The bottom of a frustrated band on an infinite decorated chain of four sites per cell

The operator cᵢ† puts a particle on site i. H is the sum of h over all shifts of the site numbers by multiples of 4. Enclose the lowest one-particle energy E₀ for
  (a) h = (−2c₁†c₂ − 2c₁†c₃ − c₁†c₆ − c₂†c₄ − 2c₃†c₄ + c₃†c₅ − c₃†c₆ + h.c.) + c₁†c₁ − c₂†c₂ + c₃†c₃
  (b) h = (−c₁†c₂ − c₁†c₃ + c₁†c₆ + c₂†c₄ + c₃†c₄ + c₃†c₅ − c₃†c₆ + h.c.) − c₁†c₁ − c₂†c₂ − c₄†c₄
  (c) h = (c₁†c₂ + c₁†c₃ + c₁†c₆ + c₂†c₄ + c₃†c₄ + 2c₃†c₅ + c₃†c₆ + h.c.) + 2c₂†c₂ + 2c₃†c₃ + 2c₄†c₄
  (d) h = (−2c₁†c₂ − c₁†c₃ + 2c₁†c₆ − c₂†c₄ + 2c₃†c₄ − 2c₃†c₅ − 2c₃†c₆ + h.c.) + c₁†c₁

Bounds are rounded outwards (lower ones down, upper ones up). Percentages come from the rounded numbers as printed.

(a) For amplitudes that gain a phase z = exp(ik) per cell, H becomes
  [1, −2 − z, −2 + z⁻¹, 0]
  [−2 − z⁻¹, −1, −z⁻¹, −1]
  [−2 + z, −z, 1, −2]
  [0, −1, −2, 0]
Making every hopping negative can only lower E₀, as replacing ψ by |ψ| shows. The least ratio Hψ/ψ of any positive ψ is then a lower bound (Barta). With all hoppings negative and z = 1, (8, 9, 7, 5) goes to (−40, −45, −36, −23), so E₀ ≥ −36/7 ≥ −5.15.

With the true signs, and x = cos k in [−1, 1], the leading minors of H + 4.2 are
  5.2
  −4x + 11.64 ≥ 7.64, least at x = 1
  −14x + 39.328 ≥ 25.328, least at x = 1
  8x² − 67.6x + 76.5776 ≥ 16.9776, least at x = 1
The last is never negative and the others are positive, so by Sylvester's criterion E₀ ≥ −4.2. But det(H + 4.1) = 8x² − 65.8x + 57.3271 is −0.4729 at x = 1, so a level lies below −4.1.

Hence −4.2 ≤ E₀ ≤ −4.1, a gap of 2.3% of the upper bound's depth below the spectrum's mean (at 1/4). Numerically (uncertified) E₀ ≈ −4.1029, so the lower bound has 97% of the slack.

(b) Now H(z) is
  [−1, −1 + z, −1 + z⁻¹, 0]
  [−1 + z⁻¹, −1, −z⁻¹, 1]
  [−1 + z, −z, 0, 1]
  [0, 1, 1, −1]
With all hoppings negative and z = 1, (9, 9, 7, 5) goes to (−41, −39, −32, −21), so E₀ ≥ −32/7 ≥ −4.58.

With the true signs, the leading minors of H + 3.6 are
  2.6
  2x + 4.76 ≥ 2.76, least at x = −1
  8.4x + 13.336 ≥ 4.936, least at x = −1
  −4x² + 16.64x + 22.5536 ≥ 1.9136, least at x = −1
So E₀ ≥ −3.6. But det(H + 3.5) = −4x² + 15x + 17.4375 is −1.5625 at x = −1, so a level lies below −3.5.

Hence −3.6 ≤ E₀ ≤ −3.5, a gap of 3.6% of the upper bound's depth below the spectrum's mean (at −3/4). Numerically E₀ ≈ −3.5475, so the lower bound has 53% of the slack.

(c) Now H(z) is
  [0, 1 + z, 1 + 2z⁻¹, 0]
  [1 + z⁻¹, 2, z⁻¹, 1]
  [1 + 2z, z, 2, 1]
  [0, 1, 1, 2]
With all hoppings negative and z = 1, (7, 4, 5, 2) goes to (−23, −13, −17, −5), so E₀ ≥ −17/5 = −3.4.

With the true signs, the leading minors of H + 2.6 are
  2.6
  −2x + 9.96 ≥ 7.96, least at x = 1
  −21.6x + 26.216 ≥ 4.616, least at x = 1
  −8x² − 94.16x + 105.6736 ≥ 3.5136, least at x = 1
So E₀ ≥ −2.6. But det(H + 2.5) = −8x² − 89.5x + 88.3125 is −9.1875 at x = 1, so a level lies below −2.5.

Hence −2.6 ≤ E₀ ≤ −2.5, a gap of 2.5% of the upper bound's depth below the spectrum's mean (at 3/2). Numerically E₀ ≈ −2.5736, so the upper bound has 74% of the slack.

(d) Now H(z) is
  [1, −2 + 2z, −1 − 2z⁻¹, 0]
  [−2 + 2z⁻¹, 0, −2z⁻¹, −1]
  [−1 − 2z, −2z, 0, 2]
  [0, −1, 2, 0]
With all hoppings negative and z = 1, (2, 2, 2, 1) goes to (−12, −13, −12, −6), so E₀ ≥ −13/2 = −6.5.

With the true signs, the leading minors of H + 5.1 are
  6.1
  8x + 23.11 ≥ 15.11, least at x = −1
  28.4x + 59.961 ≥ 31.561, least at x = −1
  −32x² + 173.64x + 211.2511 ≥ 5.6111, least at x = −1
So E₀ ≥ −5.1. But det(H + 5) = −32x² + 168x + 176 is −24 at x = −1, so a level lies below −5.

Hence −5.1 ≤ E₀ ≤ −5, a gap of 1.9% of the upper bound's depth below the spectrum's mean (at 1/4). Numerically E₀ ≈ −5.0818, so the upper bound has 82% of the slack.